The zero-point energy of springs on a graph of six sites and six bonds

Each site has a position x and a momentum p = −i∂/∂x. Enclose the lowest eigenvalue E₀ of
  2H = Σ pᵢ² + 4x₁² + 2x₂² + 4x₃² + 2x₄² + 4x₅² + 4x₆² + (x₁ − x₂)² + (x₂ − x₃)² + 2(x₂ − x₄)² + 3(x₄ − x₅)² + 3(x₄ − x₆)² + 3(x₅ − x₆)²

Bounds are rounded outwards (lower ones down, upper ones up), and the rounded matrix W has its diagonal lowered where the proof needs it. Percentages come from the rounded numbers as printed.

The potential is xᵀKx/2, with K = [[5, −1, 0, 0, 0, 0], [−1, 6, −1, −2, 0, 0], [0, −1, 5, 0, 0, 0], [0, −2, 0, 10, −3, −3], [0, 0, 0, −3, 10, −3], [0, 0, 0, −3, −3, 10]]. Dropping the springs gives E₀ ≥ 4 + √2 ≥ 5.4142, and a product of Gaussians gives E₀ ≤ ½Σ√Kᵢᵢ = √5 + √6/2 + 3√10/2 ≤ 8.2043. The exact answer is ½ tr √K, so let W be a rounded, symmetric √K. With A = ∇ + Wx and R = K − W², 2H = A†·A + ΣWᵢᵢ + xᵀRx. If R is diagonally dominant then R ⪰ 0, and ½ tr W is a lower bound. The energy of the state exp(−xᵀWx/2) exceeds that by ¼ tr(RW⁻¹), which is at most (tr R)/(4w) if W ⪰ w > 0.

Take W = [[2.1, −0.2, 0, 0, 0, 0], [−0.2, 2.2, −0.2, −0.4, 0, 0], [0, −0.2, 2.1, 0, 0, 0], [0, −0.4, 0, 2.9, −0.5, −0.5], [0, 0, 0, −0.5, 2.9, −0.5], [0, 0, 0, −0.5, −0.5, 2.9]].
Then R = [[0.55, −0.14, −0.04, −0.08, 0, 0], [−0.14, 0.92, −0.14, 0.04, −0.2, −0.2], [−0.04, −0.14, 0.55, −0.08, 0, 0], [−0.08, 0.04, −0.08, 0.93, −0.35, −0.35], [0, −0.2, 0, −0.35, 1.09, −0.35], [0, −0.2, 0, −0.35, −0.35, 1.09]], whose diagonal dominates by 0.29, 0.2, 0.29, 0.03, 0.19, 0.19. So E₀ ≥ 7.55. Gershgorin's discs give w = 1.4, and E₀ ≤ 7.55 + 5.13/(4·1.4) = 4741/560 ≤ 8.4661, which does not improve on the earlier upper bound.

Take W = [[2.2, −0.22, −0.02, −0.02, 0, 0], [−0.22, 2.38, −0.22, −0.38, −0.04, −0.04], [−0.02, −0.22, 2.2, −0.02, 0, 0], [−0.02, −0.38, −0.02, 3.02, −0.54, −0.54], [0, −0.04, 0, −0.54, 3.04, −0.54], [0, −0.04, 0, −0.54, −0.54, 3.04]].
Then R = [[0.1108, −0.0044, 0.0392, 0.0204, −0.0196, −0.0196], [−0.0044, 0.0912, −0.0044, 0, −0.01, −0.01], [0.0392, −0.0044, 0.1108, 0.0204, −0.0196, −0.0196], [0.0204, 0, 0.0204, 0.1512, −0.0344, −0.0344], [−0.0196, −0.01, −0.0196, −0.0344, 0.1736, −0.01], [−0.0196, −0.01, −0.0196, −0.0344, −0.01, 0.1736]], whose diagonal dominates by 0.0076, 0.0624, 0.0076, 0.0416, 0.08, 0.08. So E₀ ≥ 7.94. Gershgorin's discs give w = 1.48, and E₀ ≤ 7.94 + 0.8112/(4·1.48) = 5977/740 ≤ 8.0771.

Hence 7.94 ≤ E₀ ≤ 8.0771, a gap of 5.1% of the upper bound on what the springs add (8.0771 − 5.4142 = 2.6629). Numerically (uncertified) E₀ ≈ 8.0166, so the lower bound has 56% of the slack.